# Aronszajn's intermediate Hamiltonians, which keep a few squares of a positive perturbation: one C–C σ bond and one C–N σ bond of the molecule CC1=C(N)N1 with its C3–N4 bond stretched to 2.05 Å

The molecule C₃H₆N₂ (SMILES CC1=C(N)N1, with its heavy atoms numbered from the left), with its C3–N4 bond stretched from 1.36 to 2.05 Å. Bond lengths in Å: C2–C3 1.29. We keep 4 electrons in 4 localized RHF/6-31G orbitals, and freeze the other 34. Filled in the mean field: 1 = σ(C2–C3), 2 = σ(C3–N4). Empty: 3 = σ*(C3–N4), 4 = σ*(C2–C3). The exchange integrals (pq|pq) listed below are rounded up, to keep the repulsion positive.

H = Σ h_pq E_pq + ½ Σ (pq|rs) (E_pq E_rs − δ_qr E_ps), where E_pq = a†_p↑ a_q↑ + a†_p↓ a_q↓. It is defined by these rounded integrals, in millihartree, with h_pq = h_qp and (pq|rs) = (qp|rs) = (rs|pq). Any others are zero.
h11 = −2322, h22 = −1734, h33 = −1387, h44 = −1019, h12 = −51, h13 = 4, h14 = 137, h23 = −221, h24 = 30, h34 = 84
(11|11) = 743, (11|22) = 340, (11|33) = 355, (11|44) = 679, (22|22) = 529, (22|33) = 526, (22|44) = 352, (33|33) = 560, (33|44) = 367, (44|44) = 674
(12|12) = 14, (13|13) = 18, (14|14) = 148, (23|23) = 174, (24|24) = 20, (34|34) = 20
(11|12) = −12, (11|13) = −39, (11|14) = −6, (11|23) = 114, (11|24) = −41, (11|34) = −9, (22|12) = 15, (22|13) = 25, (22|14) = −67, (22|23) = 6, (22|24) = 28, (22|34) = 21, (33|12) = 11, (33|13) = 23, (33|14) = −71, (33|23) = −17, (33|24) = 24, (33|34) = 23, (44|12) = −11, (44|13) = −34, (44|14) = 3, (44|23) = 120, (44|24) = −31
(12|13) = 13, (12|14) = −25, (12|23) = 15, (12|24) = −3, (12|34) = −5, (13|14) = −19, (13|23) = −3, (13|24) = −1, (13|34) = −6, (14|23) = −36, (14|24) = −14, (14|34) = −18, (23|24) = 1, (23|34) = 14, (24|34) = 17

Proved bounds are rounded outwards, and the gaps between them come from the printed numbers. Means, estimates and other approximate numbers below are rounded one at a time, so a list of them can miss its exact total in the last digit, and one that shows as zero may just be small.

Let E be the lowest energy of 4 electrons in a singlet. The plan is to write H = B + V, where B's spectrum is known and V is positive, and then to keep just enough of V. We use the whole space to decide what to keep. But the proof needs V's action on only a few states, so it also works when there are infinitely many, provided that B has only finitely many levels, and no continuum, below E. Write n1 = E_11, T12 = E_12 + E_21 and so on.

## A trial state

H is small enough to diagonalize numerically, so we use the ground state and its energy to choose a short trial state, allowing up to nine configurations and 30 determinants in all. For an upper bound, mix these configurations, where |02↑↓⟩ means a†_2↑ a†_2↓ a†_3↑ a†_4↓ acting on the vacuum, and so on:
φ1 = |2200⟩
φ2 = |2020⟩
φ3 = |0202⟩
φ4 = |↑↑↓↓⟩ − |↑↓↑↓⟩ − |↓↑↓↑⟩ + |↓↓↑↑⟩
φ5 = |02↑↓⟩ − |02↓↑⟩
φ6 = |20↑↓⟩ − |20↓↑⟩
φ7 = |0022⟩
φ8 = |↑↓02⟩ − |↓↑02⟩
φ9 = |↑↓20⟩ − |↓↑20⟩
The determinant |2200⟩ has the energy −2·2322 − 2·1734 + 743 + 529 + 4·340 − 2·14 = −5508. By the Slater–Condon rules, the lower triangle of ⟨φi|H + 5508|φj⟩ is
φ1: 0
φ2: 174, 777
φ3: 148, 0, 2573
φ4: −142, −134, −134, 7804
φ5: −38, 0, 250, 88, 4224
φ6: 2, 216, 0, 76, 28, 2980
φ7: 0, 148, 174, −142, −2, 38, 3358
φ8: 28, 0, −88, −270, −18, 52, −6, 4672
φ9: 6, −76, 0, −196, 52, −18, −28, 40, 2324
Take ψ = 500 φ1 − 108 φ2 − 29 φ3 + 6 φ4 + 6 φ5 + 7 φ6 + 6 φ7 − 3 φ8 − 4 φ9. Then ⟨ψ|H + 5508|ψ⟩ = −12752143 and ⟨ψ|ψ⟩ = 262905, so E ≤ −5508 − 12752143/262905 ≤ −5556.5.

## Choosing the solvable part

Taking V to be the whole repulsion would leave a lowest energy of about −8365, which is far too low. So put only the repulsion of the density's fluctuation into V. That is ½ Σ (pq|rs) δE_pq δE_rs, with each δE measured from its mean in φ1, and an exact Cholesky factorization shows that it is a sum of squares. What it leaves of H is
−3904 − 617.5 n1 − 364.5 n2 − 11 n3 + 612 n4 − 38 T12 − 14.5 T13 − 3 T14 + 9.5 T23 + 11 T24 + 105.5 T34
Squaring a_p ± a_q and its adjoint bounds each ±T_pq by n_p + n_q, by 4 − n_p − n_q, and so by 2. Use the first if φ1 has fewer than two electrons in p and q, the second if it has more, and otherwise 2. Putting those squares into V too leaves
B = −4132 − 579.5 n1 − 326.5 n2 − 116.5 n3 + 506.5 n4

From here on, measure energies from −5508, so that the upper bound from ψ is −48.5. With the occupations written in a row, the lowest of B's 20 singlet levels are
−436 for 2200, −226 for 2110, −16 for 2020, 27 for 1210, 237 for 1120
Each square that we keep will have rank one, so adding it to B can lift only one level past a given energy. So a tight bound needs a square for each level of B below E. If no level lies between E and the energy of ψ, that is two squares.

## Keeping one square

Since V = H − B is positive, the Cauchy–Schwarz inequality gives V ≥ V|ψ⟩⟨ψ|V/⟨ψ|V|ψ⟩. More generally, for several states u,
V ≥ Σ V|u_j⟩ (S⁻¹)_jk ⟨u_k|V, with S_jk = ⟨u_j|V|u_k⟩,
because the difference is (1 − R)† V (1 − R), for R = Σ |u_j⟩ (S⁻¹)_jk ⟨u_k|V. Call B plus the right-hand side H′. It acts on each u just as H does, so it is best to start with a good trial state.
For the normalized ψ, V has a mean of about 360, and Vψ has a length of about 395, with 92% of its weight on 2200 and 6.5% on 0202, leaving out any smaller parts.

The lowest levels of H′ are now about −226.2, −49.4 and −14.6. In its lowest state, the part of V that has been left out has a mean of about 769.2.

## The second square

Let w be the lowest state of H′, normalized, and V′ the part of V that is left out. Adding a state χ to the u raises the energy of w by ⟨χ|V′|w⟩²/⟨χ|V′|χ⟩, but the lowest level can't rise past the present second one. For each new square, we evaluate that formula for every configuration of up to six determinants that the u don't already span. The leading candidates are those in the top three, either by that formula or by their weight in w. Here are the leading candidates out of 20 configurations, with computed values.

|2200⟩: weight 0.002 in w, raises its energy by 2.0, new lowest level −225.7
|2↑↓0⟩ − |2↓↑0⟩: weight 0.998 in w, raises its energy by 769.1, new lowest level −49.8
|2↑0↓⟩ − |2↓0↑⟩: weight 0.000 in w, raises its energy by 16.2, new lowest level −218.8
|0202⟩: weight 0.000 in w, raises its energy by 0.0, new lowest level −226.2
|0↑↓2⟩ − |0↓↑2⟩: weight 0.000 in w, raises its energy by 18.6, new lowest level −214.3

Take χ1 = |2↑↓0⟩ − |2↓↑0⟩. For the normalized χ1, V has a mean of about 770, and Vχ1 has a length of about 800, with 93% of its weight on 2110, 3.4% on 0112 and 1.8% on 2101, leaving out any smaller parts.

The lowest levels of H′ are now about −49.8, −15.0 and 26.6. In its lowest state, the part of V that has been left out has a mean of about 4.0.
The lowest level is now within about 12% of the upper bound, which is our rule for stopping.

## Proving the bound

Completing squares in two different orders shows that the number of levels of H′ below L is the number of levels of B below L, less the number of negative eigenvalues of the Weinstein–Aronszajn matrix
W_jk = S_jk + ⟨u_j|V (B − L)⁻¹ V|u_k⟩.
Take L = −49.8, which has two levels of B below it. With the states as written, and not normalized, the lower triangle of W is about
ψ: −102068
χ1: −21276, −5000
Gaussian elimination in exact arithmetic, on the unrounded matrix, gives pivots of about −102068 and −565, of which two are negative. So H′ has no level below L, and E ≥ −5508 − 49.8 = −5557.8.

## Result

So −5557.8 ≤ E ≤ −5556.5 is proved for this Hamiltonian. The window is 1.3 millihartree wide, against the 48.5 by which the upper bound lies below the mean-field determinant. Diagonalizing in floating point gives E ≈ −5557.0, which isn't part of the proof.

# The same method for one C–H σ bond and one C–O σ bond of ethyl formate with its O3–C4 bond stretched to 1.70 Å

Ethyl formate (C₃H₆O₂, SMILES CCOC=O, with its heavy atoms numbered from the left), with its O3–C4 bond stretched from 1.32 to 1.70 Å. Bond lengths in Å: C4–H11 1.10. We keep 4 electrons in 4 localized RHF/6-31G orbitals, and freeze the other 36. Filled in the mean field: 1 = σ(C4–H11), 2 = σ(O3–C4). Empty: 3 = σ*(O3–C4), 4 = σ*(C4–H11). The exchange integrals (pq|pq) listed below are rounded up, to keep the repulsion positive.

H = Σ h_pq E_pq + ½ Σ (pq|rs) (E_pq E_rs − δ_qr E_ps), where E_pq = a†_p↑ a_q↑ + a†_p↓ a_q↓. It is defined by these rounded integrals, in units of 5 millihartree, with h_pq = h_qp and (pq|rs) = (qp|rs) = (rs|pq). Any others are zero.
h11 = −445, h22 = −418, h33 = −303, h44 = −254, h12 = −24, h13 = 10, h14 = −34, h23 = 19, h24 = −5, h34 = 20
(11|11) = 141, (11|22) = 73, (11|33) = 84, (11|44) = 128, (22|22) = 133, (22|33) = 117, (22|44) = 70, (33|33) = 118, (33|44) = 80, (44|44) = 128
(12|12) = 4, (13|13) = 6, (14|14) = 32, (23|23) = 35, (24|24) = 4, (34|34) = 6
(11|12) = −2, (11|13) = 3, (11|14) = 6, (11|23) = −19, (11|24) = 8, (11|34) = 1, (22|12) = 7, (22|13) = −7, (22|14) = 14, (22|23) = 16, (22|24) = −6, (22|34) = −6, (33|12) = 5, (33|13) = −5, (33|14) = 20, (33|24) = −4, (33|34) = −1, (44|12) = −3, (44|13) = 3, (44|14) = −3, (44|23) = −18, (44|24) = 8, (44|34) = 1
(12|13) = −4, (12|14) = 5, (12|23) = −2, (12|34) = −2, (13|14) = −2, (13|24) = −1, (13|34) = 4, (14|23) = −8, (14|24) = −3, (14|34) = 2, (23|24) = −4, (23|34) = −5, (24|34) = −2

Let E be the lowest energy of 4 electrons in a singlet.

## A trial state

H is small enough to diagonalize numerically, so we use the ground state and its energy to choose a short trial state, allowing up to nine configurations and 30 determinants in all. For an upper bound, mix these configurations, where |20↑↓⟩ means a†_1↑ a†_1↓ a†_3↑ a†_4↓ acting on the vacuum, and so on:
φ1 = |2200⟩
φ2 = |2020⟩
φ3 = |0202⟩
φ4 = |↑↑↓↓⟩ − |↑↓↑↓⟩ − |↓↑↓↑⟩ + |↓↓↑↑⟩
φ5 = |20↑↓⟩ − |20↓↑⟩
φ6 = |2↑↓0⟩ − |2↓↑0⟩
φ7 = |↑↓02⟩ − |↓↑02⟩
φ8 = |0022⟩
φ9 = |0220⟩
The determinant |2200⟩ has the energy −2·445 − 2·418 + 141 + 133 + 4·73 − 2·4 = −1168. By the Slater–Condon rules, the lower triangle of ⟨φi|H + 1168|φj⟩ is
φ1: 0
φ2: 35, 255
φ3: 32, 0, 357
φ4: −30, −28, −28, 1428
φ5: −8, 46, 0, 36, 668
φ6: 2, −30, 0, 16, −6, 308
φ7: 6, 0, −40, −32, 8, −4, 724
φ8: 0, 32, 35, −30, 4, 0, 0, 608
φ9: 6, 4, 6, 6, 0, 8, 0, 4, 375
Take ψ = 200 φ1 − 28 φ2 − 18 φ3 + 3 φ4 + 4 φ5 − 4 φ6 − 3 φ7 + 3 φ8 − 3 φ9. Then ⟨ψ|H + 1168|ψ⟩ = −350305 and ⟨ψ|ψ⟩ = 41244, so E ≤ −1168 − 350305/41244 ≤ −1176.49.

## Choosing the solvable part

Taking V to be the whole repulsion would leave a lowest energy of about −1745, which is far too low. So put only the repulsion of the density's fluctuation into V. That is ½ Σ (pq|rs) δE_pq δE_rs, with each δE measured from its mean in φ1, and an exact Cholesky factorization shows that it is a sum of squares. What it leaves of H is
−840 − 108.5 n1 − 94 n2 + 16.5 n3 + 57 n4 − 15 T12 + 3 T13 + 2.5 T14 + 8 T23 − 2 T24 + 13 T34
Squaring a_p ± a_q and its adjoint bounds each ±T_pq by n_p + n_q, by 4 − n_p − n_q, and so by 2. Use the first if φ1 has fewer than two electrons in p and q, the second if it has more, and otherwise 2. Putting those squares into V too leaves
B = −931 − 93.5 n1 − 79 n2 + 3.5 n3 + 44 n4

From here on, measure energies from −1168, so that the upper bound from ψ is −8.49. With the occupations written in a row, the lowest of B's 20 singlet levels are
−108 for 2200, −25.5 for 2110, −11 for 1210, 15 for 2101, 29.5 for 1201, 57 for 2020
Each square that we keep will have rank one, so adding it to B can lift only one level past a given energy. So a tight bound needs a square for each level of B below E. If no level lies between E and the energy of ψ, that is three squares.

## Keeping one square

For the normalized ψ, V has a mean of about 93.5, and Vψ has a length of about 100.0, with 96% of its weight on 2200 and 2.3% on 0202, leaving out any smaller parts.

The lowest levels of H′ are now about −25.52, −11.04 and −8.97. In its lowest state, the part of V that has been left out has a mean of about 179.56.

## The second square

Here are the leading candidates out of 20 configurations, with computed values.

|2200⟩: weight 0.001 in w, raises its energy by 0.84, new lowest level −25.24
|2↑↓0⟩ − |2↓↑0⟩: weight 0.999 in w, raises its energy by 179.56, new lowest level −11.14
|2020⟩: weight 0.000 in w, raises its energy by 2.19, new lowest level −24.90
|0↑↓2⟩ − |0↓↑2⟩: weight 0.000 in w, raises its energy by 3.97, new lowest level −23.54

Take χ1 = |2↑↓0⟩ − |2↓↑0⟩. For the normalized χ1, V has a mean of about 179.5, and Vχ1 has a length of about 186.2, with 93% of its weight on 2110 and 3.0% on 0112, leaving out any smaller parts.

The lowest levels of H′ are now about −11.14, −8.97 and 14.68. In its lowest state, the part of V that has been left out has a mean of about 153.29.

## The third square

|2200⟩: weight 0.021 in w, raises its energy by 0.11, new lowest level −11.11
|2020⟩: weight 0.000 in w, raises its energy by 0.06, new lowest level −11.13
|↑2↓0⟩ − |↓2↑0⟩: weight 0.972 in w, raises its energy by 153.26, new lowest level −9.02
|↑↓20⟩ − |↓↑20⟩: weight 0.000 in w, raises its energy by 2.74, new lowest level −10.40
|↑↓↑↓⟩ − |↑↓↓↑⟩ − |↓↑↑↓⟩ + |↓↑↓↑⟩: weight 0.000 in w, raises its energy by 1.63, new lowest level −10.52

Take χ2 = |↑2↓0⟩ − |↓2↑0⟩. For the normalized χ2, V has a mean of about 159.0, and Vχ2 has a length of about 164.1, with 94% of its weight on 1210 and 2.1% on 1120, leaving out any smaller parts.

The lowest levels of H′ are now about −9.02, 14.66 and 28.66. In its lowest state, the part of V that has been left out has a mean of about 1.16.
The lowest level is now within about 12% of the upper bound, which is our rule for stopping.

## Proving the bound

Take L = −9.02, which has three levels of B below it. With the states as written, and not normalized, the lower triangle of W is about
ψ: −2185
χ1: −265, −3696
χ2: −7075, −2536, −25210
Gaussian elimination in exact arithmetic, on the unrounded matrix, gives pivots of about −2185, −3664 and −1535, of which three are negative. So H′ has no level below L, and E ≥ −1168 − 9.02 = −1177.02.

## Result

So −1177.02 ≤ E ≤ −1176.49 is proved for this Hamiltonian. The window is 0.53 wide (about 2.6 millihartree), against the 8.49 by which the upper bound lies below the mean-field determinant. Diagonalizing in floating point gives E ≈ −1176.67, which isn't part of the proof.

# The same method for 4 electrons in 4 orbitals of ethyl formate with its O3–C4 bond stretched to 2.30 Å

Ethyl formate (C₃H₆O₂, SMILES CCOC=O, with its heavy atoms numbered from the left), with its O3–C4 bond stretched from 1.32 to 2.30 Å. Bond lengths in Å: C4–O5 1.19; C4–H11 1.10. We keep 4 electrons in 4 localized RHF/6-31G orbitals, and freeze the other 36. Filled in the mean field: 1 = σ(C4–H11), 2 = σ(O3–C4). Empty: 3 = σ*(O3–C4–O5), 4 = σ*(C4–H11). The exchange integrals (pq|pq) listed below are rounded up, to keep the repulsion positive.

H = Σ h_pq E_pq + ½ Σ (pq|rs) (E_pq E_rs − δ_qr E_ps), where E_pq = a†_p↑ a_q↑ + a†_p↓ a_q↓. It is defined by these rounded integrals, in millihartree, with h_pq = h_qp and (pq|rs) = (qp|rs) = (rs|pq). Any others are zero.
h11 = −2157, h22 = −1592, h33 = −1395, h44 = −1205, h12 = −22, h13 = 20, h14 = −137, h23 = 120, h24 = −34, h34 = 114
(11|11) = 692, (11|22) = 319, (11|33) = 392, (11|44) = 628, (22|22) = 523, (22|33) = 455, (22|44) = 301, (33|33) = 496, (33|44) = 364, (44|44) = 634
(12|12) = 26, (13|13) = 29, (14|14) = 150, (23|23) = 167, (24|24) = 26, (34|34) = 25
(11|12) = −33, (11|13) = 22, (11|14) = 40, (11|23) = −113, (11|24) = 51, (11|34) = 24, (22|12) = 34, (22|13) = −21, (22|14) = 45, (22|23) = 83, (22|24) = −38, (22|34) = −29, (33|12) = 27, (33|13) = −18, (33|14) = 84, (33|23) = −23, (33|24) = −24, (33|34) = 5, (44|12) = −40, (44|13) = 21, (44|14) = −21, (44|23) = −95, (44|24) = 56, (44|34) = 23
(12|13) = −23, (12|14) = 30, (12|23) = −1, (12|24) = −7, (12|34) = −12, (13|14) = −8, (13|23) = 9, (13|24) = −4, (13|34) = 16, (14|23) = −39, (14|24) = −26, (14|34) = 13, (23|24) = −31, (23|34) = −35, (24|34) = −3

Let E be the lowest energy of 4 electrons in a singlet.

## A trial state

H is small enough to diagonalize numerically, so we use the ground state and its energy to choose a short trial state, allowing up to nine configurations and 30 determinants in all. For an upper bound, mix these configurations, where |20↑↓⟩ means a†_1↑ a†_1↓ a†_3↑ a†_4↓ acting on the vacuum, and so on:
φ1 = |2200⟩
φ2 = |2020⟩
φ3 = |0202⟩
φ4 = |20↑↓⟩ − |20↓↑⟩
φ5 = |2↑↓0⟩ − |2↓↑0⟩
φ6 = |↑↑↓↓⟩ − |↑↓↑↓⟩ − |↓↑↓↑⟩ + |↓↓↑↑⟩
φ7 = |0022⟩
φ8 = |2002⟩
φ9 = |↑↓02⟩ − |↓↑02⟩
The determinant |2200⟩ has the energy −2·2157 − 2·1592 + 692 + 523 + 4·319 − 2·26 = −5059. By the Slater–Condon rules, the lower triangle of ⟨φi|H + 5059|φj⟩ is
φ1: 0
φ2: 167, 653
φ3: 150, 0, 1774
φ4: −62, 350, 0, 2174
φ5: 0, −212, 0, −42, 878
φ6: −148, −132, −132, 14, 110, 5732
φ7: 0, 150, 167, 16, 0, −148, 2395
φ8: 26, 25, 26, 386, −6, 32, 29, 1873
φ9: 52, 0, −84, 30, −26, −234, 18, −218, 3122
Take ψ = 200 φ1 − 57 φ2 − 17 φ3 + 15 φ4 − 12 φ5 + 3 φ6 + 5 φ7 − 5 φ8 − 4 φ9. Then ⟨ψ|H + 5059|ψ⟩ = −3055377 and ⟨ψ|ψ⟩ = 44394, so E ≤ −5059 − 3055377/44394 ≤ −5127.8.

## Choosing the solvable part

Taking V to be the whole repulsion would leave a lowest energy of about −7676, which is far too low. So put only the repulsion of the density's fluctuation into V. That is ½ Σ (pq|rs) δE_pq δE_rs, with each δE measured from its mean in φ1, and an exact Cholesky factorization shows that it is a sum of squares. What it leaves of H is
−3706 − 583.5 n1 − 279 n2 − 59.5 n3 + 235.5 n4 − 12 T12 + 14 T13 + 19 T14 + 43 T23 − 14.5 T24 + 109.5 T34
Squaring a_p ± a_q and its adjoint bounds each ±T_pq by n_p + n_q, by 4 − n_p − n_q, and so by 2. Use the first if φ1 has fewer than two electrons in p and q, the second if it has more, and otherwise 2. Putting those squares into V too leaves
B = −3935 − 571.5 n1 − 267 n2 − 169 n3 + 126 n4

From here on, measure energies from −5059, so that the upper bound from ψ is −68.8. With the occupations written in a row, the lowest of B's 20 singlet levels are
−553 for 2200, −455 for 2110, −357 for 2020, −160 for 2101, −150.5 for 1210, −62 for 2011, −52.5 for 1120, 144.5 for 1201
Each square that we keep will have rank one, so adding it to B can lift only one level past a given energy. So a tight bound needs a square for each level of B below E. If no level lies between E and the energy of ψ, that is five squares.

## Keeping one square

For the normalized ψ, V has a mean of about 452, and Vψ has a length of about 476, with 93% of its weight on 2200, 2.6% on 2020 and 2.2% on 0202, leaving out any smaller parts.

The lowest levels of H′ are now about −455.6, −365.7 and −162.1. In its lowest state, the part of V that has been left out has a mean of about 887.2.

## The second square

Here are the leading candidates out of 20 configurations, with computed values.

|2200⟩: weight 0.008 in w, raises its energy by 22.3, new lowest level −453.4
|2↑↓0⟩ − |2↓↑0⟩: weight 0.991 in w, raises its energy by 885.6, new lowest level −369.4
|2020⟩: weight 0.000 in w, raises its energy by 13.8, new lowest level −454.6
|0↑↓2⟩ − |0↓↑2⟩: weight 0.000 in w, raises its energy by 17.9, new lowest level −446.5

Take χ1 = |2↑↓0⟩ − |2↓↑0⟩. For the normalized χ1, V has a mean of about 894, and Vχ1 has a length of about 934, with 92% of its weight on 2110, 2.6% on 0112 and 2.6% on 2020, leaving out any smaller parts.

The lowest levels of H′ are now about −369.4, −168.1 and −150.6. In its lowest state, the part of V that has been left out has a mean of about 1003.3.

## The third square

|2200⟩: weight 0.079 in w, raises its energy by 793.0, new lowest level −170.4
|2020⟩: weight 0.890 in w, raises its energy by 1001.9, new lowest level −168.2
|20↑↓⟩ − |20↓↑⟩: weight 0.000 in w, raises its energy by 41.4, new lowest level −361.4
|0202⟩: weight 0.000 in w, raises its energy by 0.9, new lowest level −368.9

Take χ2 = |2020⟩. For the normalized χ2, V has a mean of about 1010, and Vχ2 has a length of about 1082, with 87% of its weight on 2020, 5.2% on 2011, 2.4% on 2200 and 1.9% on 0022, leaving out any smaller parts.

The lowest levels of H′ are now about −168.2, −150.6 and −88.4. In its lowest state, the part of V that has been left out has a mean of about 794.2.

## The fourth square

|2200⟩: weight 0.022 in w, raises its energy by 27.3, new lowest level −164.9
|2↑0↓⟩ − |2↓0↑⟩: weight 0.941 in w, raises its energy by 790.9, new lowest level −150.6
|20↑↓⟩ − |20↓↑⟩: weight 0.000 in w, raises its energy by 36.9, new lowest level −165.5
|↑2↓0⟩ − |↓2↑0⟩: weight 0.003 in w, raises its energy by 1.8, new lowest level −168.1

Take χ3 = |2↑0↓⟩ − |2↓0↑⟩. For the normalized χ3, V has a mean of about 845, and Vχ3 has a length of about 889, with 90% of its weight on 2101, 4.1% on 2011, 2.2% on 2002 and 1.5% on 2110, leaving out any smaller parts.

The lowest levels of H′ are now about −150.6, −89.6 and −80.9. In its lowest state, the part of V that has been left out has a mean of about 770.4.

## The fifth square

|2200⟩: weight 0.000 in w, raises its energy by 0.1, new lowest level −150.6
|20↑↓⟩ − |20↓↑⟩: weight 0.000 in w, raises its energy by 0.1, new lowest level −150.6
|↑2↓0⟩ − |↓2↑0⟩: weight 0.999 in w, raises its energy by 770.4, new lowest level −89.6
|↑↓20⟩ − |↓↑20⟩: weight 0.000 in w, raises its energy by 13.6, new lowest level −149.4
|↑↓↑↓⟩ − |↑↓↓↑⟩ − |↓↑↑↓⟩ + |↓↑↓↑⟩: weight 0.000 in w, raises its energy by 12.5, new lowest level −147.5

Take χ4 = |↑2↓0⟩ − |↓2↑0⟩. For the normalized χ4, V has a mean of about 773, and Vχ4 has a length of about 800, with 93% of its weight on 1210, 2.0% on 1120, 1.7% on 1201 and 1.6% on 1111, leaving out any smaller parts.

The lowest levels of H′ are now about −89.6, −81.5 and −46.1. In its lowest state, the part of V that has been left out has a mean of about 914.1.

## The sixth square

|2200⟩: weight 0.083 in w, raises its energy by 476.5, new lowest level −81.6
|20↑↓⟩ − |20↓↑⟩: weight 0.790 in w, raises its energy by 894.3, new lowest level −81.7
|2002⟩: weight 0.000 in w, raises its energy by 46.0, new lowest level −82.6
|↑↓20⟩ − |↓↑20⟩: weight 0.021 in w, raises its energy by 23.4, new lowest level −89.0

Take χ5 = |20↑↓⟩ − |20↓↑⟩, which raises the energy of w the most, since we choose by that while the second level is below the upper bound. For the normalized χ5, V has a mean of about 1149, and Vχ5 has a length of about 1228, with 88% of its weight on 2011, 4.9% on 2002, 4.1% on 2020 and 2.2% on 2101, leaving out any smaller parts.

The lowest levels of H′ are now about −81.7, −46.3 and 119.2. In its lowest state, the part of V that has been left out has a mean of about 204.5.

## The seventh square

|2200⟩: weight 0.684 in w, raises its energy by 1.1, new lowest level −81.3
|↑↓20⟩ − |↓↑20⟩: weight 0.226 in w, raises its energy by 196.4, new lowest level −74.0
|↑↓↑↓⟩ − |↑↓↓↑⟩ − |↓↑↑↓⟩ + |↓↑↓↑⟩: weight 0.001 in w, raises its energy by 10.7, new lowest level −79.5
|↑02↓⟩ − |↓02↑⟩: weight 0.002 in w, raises its energy by 3.2, new lowest level −80.9
|0202⟩: weight 0.004 in w, raises its energy by 0.2, new lowest level −81.6

Take χ6 = |↑↓20⟩ − |↓↑20⟩. For the normalized χ6, V has a mean of about 912, and Vχ6 has a length of about 946, with 93% of its weight on 1120 and 4.1% on 1111, leaving out any smaller parts.

The lowest levels of H′ are now about −74.0, 116.5 and 163.8. In its lowest state, the part of V that has been left out has a mean of about 12.3.
The lowest level is now within about 12% of the upper bound, which is our rule for stopping.

## Proving the bound

Take L = −74, which has five levels of B below it. With the states as written, and not normalized, the lower triangle of W is about
ψ: 330823
χ1: 5705, −2638
χ2: 14766, 498, 2430
χ3: 32781, −1869, −4313, −9356
χ4: 30022, −361, 300, −213, −12660
χ5: 96904, −3223, 32530, −31059, 1392, 221724
χ6: −188361, −357, −1350, −491, −7413, −5680, 79135
Gaussian elimination in exact arithmetic, on the unrounded matrix, gives pivots of about 330823, −2737, 1793, −30472, −14561, −123217 and −138, of which five are negative. So H′ has no level below L, and E ≥ −5059 − 74 = −5133.

## Result

So −5133.0 ≤ E ≤ −5127.8 is proved for this Hamiltonian. The window is 5.2 millihartree wide, against the 68.8 by which the upper bound lies below the mean-field determinant. Diagonalizing in floating point gives E ≈ −5129.8, which isn't part of the proof.